Blume–Emery–Griffiths model on the kagome lattice, with J₁, J₂, J₃, K₁ and D

The infinite kagome lattice consists of the integer points (x, y) with x and y not both even, with metric R² = x² + xy + y². Each site has a spin S = 0 or ±1, and H = Σ J SᵢSⱼ + Σ K Sᵢ²Sⱼ² + Σ D Sᵢ², counting each pair once, with couplings labelled by symmetry class.

class | R² | example | pairs per site
1 | 1 | (1,0) to (0,1) | 2
2 | 3 | (−1,0) to (0,1) | 2
3 | 4 | (0,1) to (2,1), a site at its midpoint | 2

Bound the ground-state energy per site, E₀, for (J₁, J₂, J₃, K₁, D) = (4, −1, 4, −2, 4), (−3, 1, 1, −3, 1), (5, −2, −1, −1, 4), (6, 4, 2, 1, 6), (5, 1, 3, 2, 1), (6, 4, 2, 3, 5) and (−12, 4, 5, 4, 1).

With spatial averages Q = ⟨S²⟩, C = ⟨SᵢSⱼ⟩ and X = ⟨Sᵢ²Sⱼ²⟩, the energy per site is E = 2J₁C₁ + 2J₂C₂ + 2J₃C₃ + 2K₁X₁ + DQ. An inequality that holds in every state of a small cluster can be averaged over all the cluster's symmetry images. That makes it a linear constraint on these moments in any configuration, periodic or not. Below, a, b, c, … are the values on a cluster's sites, in order, and brackets give the classes of their pairs. Each step adds a constraint that the last optimum violates, and minimizes E again. The steps were picked from a wider search, with the final certificate known.

For (4, −1, 4, −2, 4), E = 4Q + 8C₁ − 2C₂ + 8C₃ − 4X₁. Term by term, E ≥ −22 at the moments (Q, C₁, C₂, C₃, X₁) = (0, −1, 1, −1, 1).
On the pair a (−1,0), b (0,1) [in class 2], the integer N = b−a has ⟨N⟩ = 0 and ⟨N²⟩ = 2Q − 2C₂, so N(N−1) ≥ 0 gives L₁ = Q − C₂ ≥ 0. It was −1 at the last optimum; now linear programming gives E ≥ −20 at (0, −1, 0, −1, 1).
On (1,0), (0,1) [in class 1], a² + b² − 2a²b² ≥ 0 in all 3² states, so L₂ = Q − X₁ ≥ 0. It was −1; now E ≥ −18 at (1, −1, 1, −1, 1).
On the straight row a (0,1), b (1,1), c (2,1) [ab, bc in class 1; ac in 3], a² + 2b² + c² + 2ab + 2ac + 2bc − a²b² − b²c² ≥ 0 in all 3³ states, so L₃ = 2Q + 2C₁ + C₃ − X₁ ≥ 0. It was −2; now E ≥ −10 at (1, −1/2, 1, −1, 0).
On the sites of L₂, −a² − b² + a²b² ≥ −1 in all 3² states, so L₄ = 1 − 2Q + X₁ ≥ 0. It was −1, but (1, 0, 1, −1, 1) still reaches −10.
On (1,0), (0,1), (2,1) [ab in 1; ac in 2; bc in 3], a² + b² − ab − ac + bc − a²b² ≥ 0 in all 3³ states, so L₅ = 2Q − C₁ − C₂ + C₃ − X₁ ≥ 0. It was −1; now E ≥ −8 at (1, 0, 0, −1, 1).
The certificate is E + 8 = 5L₃ + 3L₄ + 2L₅ + 4(1 − Q) + (1 + C₃), in which no term is negative. From above, a search of periodic cells suggests S = −1 at (1,0), (3,0), (0,1), (3,1), (0,3), (1,3); otherwise S = +1, with periods (4,0), (0,4) (12-site 2×2 cell). Per cell SᵢSⱼ sums to 0 over 24, 0 over 24 and −24 over 24 pairs, which matches the optimum, so E₀ = −8.
Relative to the ordering energy (a uniformly random configuration’s energy minus this one’s), 8/9 + 8 = 80/9, the gap went 158%, 135%, 113%, 23%, 23%, 0, and dropping one constraint reopens it to 113% (L₃), 23% (L₄) or 23% (L₅). For general couplings the multipliers are J₁ − J₂ on L₃, J₁ − 3J₂ + 2K₁ on L₄, −2J₂ on L₅, −4K₁ − D on (1 − Q) and 3J₂ + 2J₃ − J₁ on (1 + C₃). Varying J₃ alone, the proof holds for J₃ ≥ 7/2. Below 7/2 the structure is beaten by S = −1 where x − y ≡ 0 mod 3; otherwise S = +1 (9-site √3×√3 cell), with moments (1, −1/3, 1, −1/3, 1).

For (−3, 1, 1, −3, 1), E = Q − 6C₁ + 2C₂ + 2C₃ − 6X₁. With L₁ to L₅, E ≥ −15 at (1, 1, −1, −1, 1).
On (1,0), (−1,1), (0,1) [ac, bc in 1; ab in 2], (2c−a−b)(2c−a−b−1) ≥ 0 gives L₆ = 3Q − 4C₁ + C₂ ≥ 0. It was −2; now E ≥ −12 at (1, 1/2, −1, −1, 1).
On the sites of L₃, a² + 2b² + c² − 2ab + 2ac − 2bc − a²b² − b²c² ≥ 0 in all 3³ states, so L₇ = 2Q − 2C₁ + C₃ − X₁ ≥ 0. It was −1; now E ≥ −10 at (1, 1/2, −1, 0, 1).
On the sites of L₆, a² + b² + 2c² + 2ab − 2ac − 2bc − a²c² − b²c² ≥ 0 in all 3³ states, so L₈ = 2Q − 2C₁ + C₂ − X₁ ≥ 0. It was −1; now E ≥ −9 at (1, 0, −1, −1, 1).
On (1,−1), (−1,0), (0,1) [all pairs in class 2], ab + ac + bc ≥ −1 in all 3³ states, so L₉ = 1 + 3C₂ ≥ 0. It was −2; now E ≥ −25/3 at (1, 1/3, −1/3, −1/3, 1).
The certificate is E + 25/3 = 2L₇ + L₈ + (1/3)L₉ + 5(1 − Q) + 3(1 − X₁). Take S = −1 where y ≡ 0, 3 mod 4; otherwise S = +1 (6-site cell). Per cell SᵢSⱼ sums to 4 over 12, −4 over 12 and −4 over 12 pairs, which matches the optimum, so E₀ = −25/3.
Relative to the ordering energy, −2 + 25/3 = 19/3, the gap went 105%, 58%, 26%, 11%, 0, and dropping one constraint reopens it to 21% (L₇), 11% (L₈) or 11% (L₉). As C₁ = 1/3 − (1/2)L₈ + (1/6)L₉ − (1 − Q) + (1/2)(1 − X₁), any configuration within ε of E₀ has 1/3 − (1/2)ε ≤ C₁ ≤ 1/3 + (1/2)ε.

For (5, −2, −1, −1, 4), E = 4Q + 10C₁ − 4C₂ − 2C₃ − 2X₁. With L₁ to L₉, E ≥ −14 at (1, −1, 1, 1, 1).
On the sites of L₅, (2a+b−3c)(2a+b−3c−1) ≥ 0 gives L₁₀ = 7Q + 2C₁ − 6C₂ − 3C₃ ≥ 0. It was −4; now E ≥ −34/3 at (1, −1, 1/3, 1, 1).
On (1,0), (0,1), (1,1) [all pairs in class 1], 2a² + 2b² + 2c² + 3ab + 3ac + 3bc − a²b² − a²c² − b²c² ≥ 0 in all 3³ states, so L₁₁ = 2Q + 3C₁ − X₁ ≥ 0. It was −2; now E ≥ −50/9 at (1, −1/3, 1, 1/9, 1).
On the sites of L₅, a² + b² + ab − ac − bc − a²b² ≥ 0 in all 3³ states, so L₁₂ = 2Q + C₁ − C₂ − C₃ − X₁ ≥ 0. It was −4/9; now E ≥ −14/3 at (1, −1/3, 1, −1/3, 1).
The certificate is E + 14/3 = (8/3)L₄ + (8/3)L₁₁ + 2L₁₂ + 2(1 − C₂). Take S = −1 where x − y ≡ 0 mod 3; otherwise S = +1 (9-site √3×√3 cell). Per cell SᵢSⱼ sums to −6 over 18, 18 over 18 and −6 over 18 pairs, which matches the optimum, so E₀ = −14/3.
Relative to the ordering energy, 16/9 + 14/3 = 58/9, the gap went 145%, 103%, 14%, 0, and dropping one constraint reopens it to 28% (L₄), 14% (L₁₁) or 14% (L₁₂). The simpler choice of S = −1 where 2x + y ≡ 0, 3 mod 4; otherwise S = +1 (6-site cell) has moments (1, −1/3, 1/3, −1/3, 1), so the certificate's nonzero terms are L₁₂ = 2/3 and 1 − C₂ = 2/3, and it lies 2·(2/3) + 2·(2/3) = 8/3 above the lower bound.

For (6, 4, 2, 1, 6), E = 6Q + 12C₁ + 8C₂ + 4C₃ + 2X₁. With L₁ to L₁₂, E ≥ −5 at (1/2, −1/3, −1/3, −1/3, 0).
On the sites of L₂, ab + a²b² ≥ 0 in all 3² states, so L₁₃ = C₁ + X₁ ≥ 0. It was −1/3; now E ≥ −11/3 at (1/2, 0, −1/3, −1, 0).
On the sites of L₉, a² + b² + c² + 2ab + 2ac + 2bc ≥ 0 in all 3³ states, so L₁₄ = Q + 2C₂ ≥ 0. It was −1/6; now E ≥ −10/3 at (2/3, −1/3, −1/3, −1/3, 1/3).
On a (1,0), b (0,1), c (1,1), d (2,1), e (1,2), add these lines, whose means follow the arrows:
  a² + b² + d² + e² → 4Q
  2(ab + de) + ac + bc + cd + ce → 8C₁
  2(ad + be) → 4C₂
  2(ae + bd) → 4C₃
Over 3⁵ states the least sum is 0, so L₁₅ = Q + 2C₁ + C₂ + C₃ ≥ 0. It was −2/3; now E ≥ −2/3 at (2/3, −1/3, −1/3, 1/3, 1/3).
On the sites of L₁₅, add:
  2c² + a² + b² + d² + e² → 6Q
  3(ac + bc + cd + ce) + 2(ab + de) → 16C₁
  2(ad + be) → 4C₂
  2(ae + bd) → 4C₃
Over 3⁵ states the least sum is 0, so L₁₆ = 3Q + 8C₁ + 2C₂ + 2C₃ ≥ 0. It was −2/3; now E ≥ −2/7 at (4/7, −1/7, −2/7, 0, 1/7).
On the sites of L₁₁, −a² − b² − c² + a²b² + a²c² + b²c² ≥ −1 in all 3³ states, so L₁₇ = 1 − 3Q + 3X₁ ≥ 0. It was −2/7; now E ≥ −2/9 at (4/9, −1/9, −2/9, 0, 1/9).
The certificate is E + 2/9 = (4/3)L₁₃ + 2L₁₄ + (8/3)L₁₅ + (2/3)L₁₆ + (2/9)L₁₇. Take S = −1 where 5x + y ≡ 1, 3 mod 12; S = +1 for 7, 9; otherwise S = 0 (18-site cell). Per cell SᵢSⱼ sums to −4 over 36, −8 over 36 and 0 over 36 pairs, which matches the optimum, so E₀ = −2/9.
Relative to the ordering energy, 44/9 + 2/9 = 46/9, the gap went 93%, 67%, 61%, 8.7%, 1.2%, 0, and dropping one constraint reopens it to 2.2% (L₁₃), 17% (L₁₄), 13% (L₁₅), 8.7% (L₁₆) or 1.2% (L₁₇). For general couplings the multipliers are (8K₁ + 4D − 2J₁ − 4J₂)/3 on L₁₃, J₂ − J₃ on L₁₄, (12J₃ + 4K₁ + 2D − 4J₁ − 2J₂)/3 on L₁₅, (2J₁ + J₂ − 3J₃ − 2K₁ − D)/3 on L₁₆ and (2J₁ + 4J₂ − 2K₁ − 4D)/9 on L₁₇. Varying K₁ alone, the proof holds for 1/2 ≤ K₁ ≤ 2. Above 2 the structure is beaten by S = 0 everywhere, with moments (0, 0, 0, 0, 0).

For (5, 1, 3, 2, 1), E = Q + 10C₁ + 2C₂ + 6C₃ + 4X₁. With L₁ to L₁₇, E ≥ −28/9 at (2/3, −1/9, 1/3, −7/9, 1/3).
On the sites of L₃, a² + c² + ab + 2ac + bc ≥ 0 in all 3³ states, so L₁₈ = Q + C₁ + C₃ ≥ 0. It was −2/9; now E ≥ −7/3 at (2/3, −1/6, 1/6, −1/2, 1/3).
On the sites of L₁₅, add:
  −(a² + b² + d² + e²) − 2c² → −6Q
  2(ab + ac + bc + cd + ce + de) → 12C₁
  2(ad + be) → 4C₂
  2(ae + bd) → 4C₃
  2(a²b² + d²e²) + a²c² + b²c² + c²d² + c²e² → 8X₁
Over 3⁵ states the least sum is −4, so L₁₉ = 2 − 3Q + 6C₁ + 2C₂ + 2C₃ + 4X₁ ≥ 0. It was −1/3; now E ≥ −2 at (4/9, −1/9, 1/9, −1/3, 1/9).
The certificate is E + 2 = 4L₁₈ + L₁₉. Take S = −1 where x − y ≡ 0 mod 3; S = +1 for 2; otherwise S = 0 (9-site √3×√3 cell). Per cell SᵢSⱼ sums to −6 over 18, 12 over 18 and −6 over 18 pairs, and the moments are (2/3, −1/3, 2/3, −1/3, 1/3), so E₀ = −2.
Relative to the ordering energy, 22/9 + 2 = 40/9, the gap went 25%, 7.5%, 0, and dropping one constraint reopens it to 20% (L₁₈) or 7.5% (L₁₉). The simpler choice of S = −1 where y ≡ 0 mod 4; S = +1 for 2; otherwise S = 0 (6-site cell) has moments (1/3, 0, 0, −1/3, 0), so the certificate's nonzero term is L₁₉ = 1/3, and it lies 1/3 above the lower bound.

For (6, 4, 2, 3, 5), E = 5Q + 12C₁ + 8C₂ + 4C₃ + 6X₁. With L₁ to L₁₉, E ≥ −1/3 at (1/3, 0, −1/6, −1/6, 0).
The certificate is E + 1/3 = 4L₁₃ + 2L₁₄ + 4L₁₅ + (1/3)L₁₇ + X₁. Take S = −1 where 3x + y ≡ 1 mod 8; S = +1 for 5; otherwise S = 0 (12-site cell). Per cell SᵢSⱼ sums to 0 over 24, −4 over 24 and −4 over 24 pairs, which matches the optimum, so E₀ = −1/3.
Relative to the ordering energy, 6 + 1/3 = 19/3, dropping one constraint reopens the gap to 5.3% (L₁₃), 13% (L₁₄), 11% (L₁₅) or 1.1% (L₁₇). As C₂ = −1/6 + (1/2)L₁₄ + (1/6)L₁₇ − (1/2)X₁, any configuration within ε of E₀ has −1/6 − (1/2)ε ≤ C₂ ≤ −1/6 + (1/2)ε.

For (−12, 4, 5, 4, 1), E = Q − 24C₁ + 8C₂ + 10C₃ + 8X₁. With L₁ to L₁₉, E ≥ −32/3 at (2/3, 1/3, −1/3, −1/3, 1/3).
On a (1,0), b (0,1), c (1,1), d (2,1), add:
  2(c² + d²) → 4Q
  ab − 2(ac + bc) − 3cd → −6C₁
  2ad → 2C₂
  2bd → 2C₃
  a²b² − c²d² → 0, in class 1
Over 3⁴ states the least sum is 0, so L₂₀ = 2Q − 3C₁ + C₂ + C₃ ≥ 0. It was −1/3; now E ≥ −44/5 at (2/3, 2/15, −1/5, −11/15, 1/3).
On (0,1), (2,1) [in class 3], a² + b² + 2ab ≥ 0 in all 3² states, so L₂₁ = Q + C₃ ≥ 0. It was −1/15; now E ≥ −61/7 at (5/7, 1/7, −2/7, −5/7, 3/7).
On a (0,−1), b (1,−1), c (−1,0), d (1,0), e (−2,1), f (0,1), g (−1,2), add:
  4(a² + c² + d² + e² + f² + g²) → 24Q
  −3(ab + bd) − 8(ac + ce + df + fg) → −38C₁
  4ad + 2(bc + bf) − 4cf → 4C₂
  8(ae + dg) + 2(cg + ef) → 20C₃
  a²b² + b²d² → 2X₁
  2(ag + de) − 2(be + bg) → 0, in a further class 4, with R² = 7
Over 3⁷ states the least sum is 0, so L₂₂ = 12Q − 19C₁ + 2C₂ + 10C₃ + X₁ ≥ 0. It was −10/7; now E ≥ −266/33 at (2/3, 7/33, −1/3, −4/11, 1/3).
On the sites of L₁₅, add:
  2c² + a² + b² + d² + e² → 6Q
  2(ab + de) − 3(ac + bc + cd + ce) → −8C₁
  2(ad + be) → 4C₂
  2(ae + bd) → 4C₃
Over 3⁵ states the least sum is 0, so L₂₃ = 3Q − 4C₁ + 2C₂ + 2C₃ ≥ 0. It was −8/33; now E ≥ −23/3 at (2/3, 1/3, −1/6, −1/6, 1/3).
The certificate is E + 23/3 = (61/8)L₄ + (1/24)L₁₇ + (17/4)L₂₀ + (1/4)L₂₂ + (13/8)L₂₃. Take S = −1 where x − y ≡ 0, 1, 2 mod 8; S = +1 for 4, 5, 6; otherwise S = 0 (12-site cell). Per cell SᵢSⱼ sums to 8 over 24, −4 over 24 and −4 over 24 pairs, which matches the optimum, so E₀ = −23/3.
Relative to the ordering energy, 38/9 + 23/3 = 107/9, the gap went 25%, 9.5%, 8.8%, 3.3%, 0, and dropping one constraint reopens it to 21% (L₄), 0.18% (L₁₇), 3.2% (L₂₀), 2.8% (L₂₂) or 3.3% (L₂₃). The simpler choice of S = −1 where y ≡ 1 mod 4; S = +1 for 3; otherwise S = 0 (6-site cell) has moments (2/3, 1/3, −1/3, 0, 1/3), so the certificate's nonzero term is L₂₂ = 4/3, and it lies (1/4)·(4/3) = 1/3 above the lower bound.

The searches whose results were kept took 0.7 s.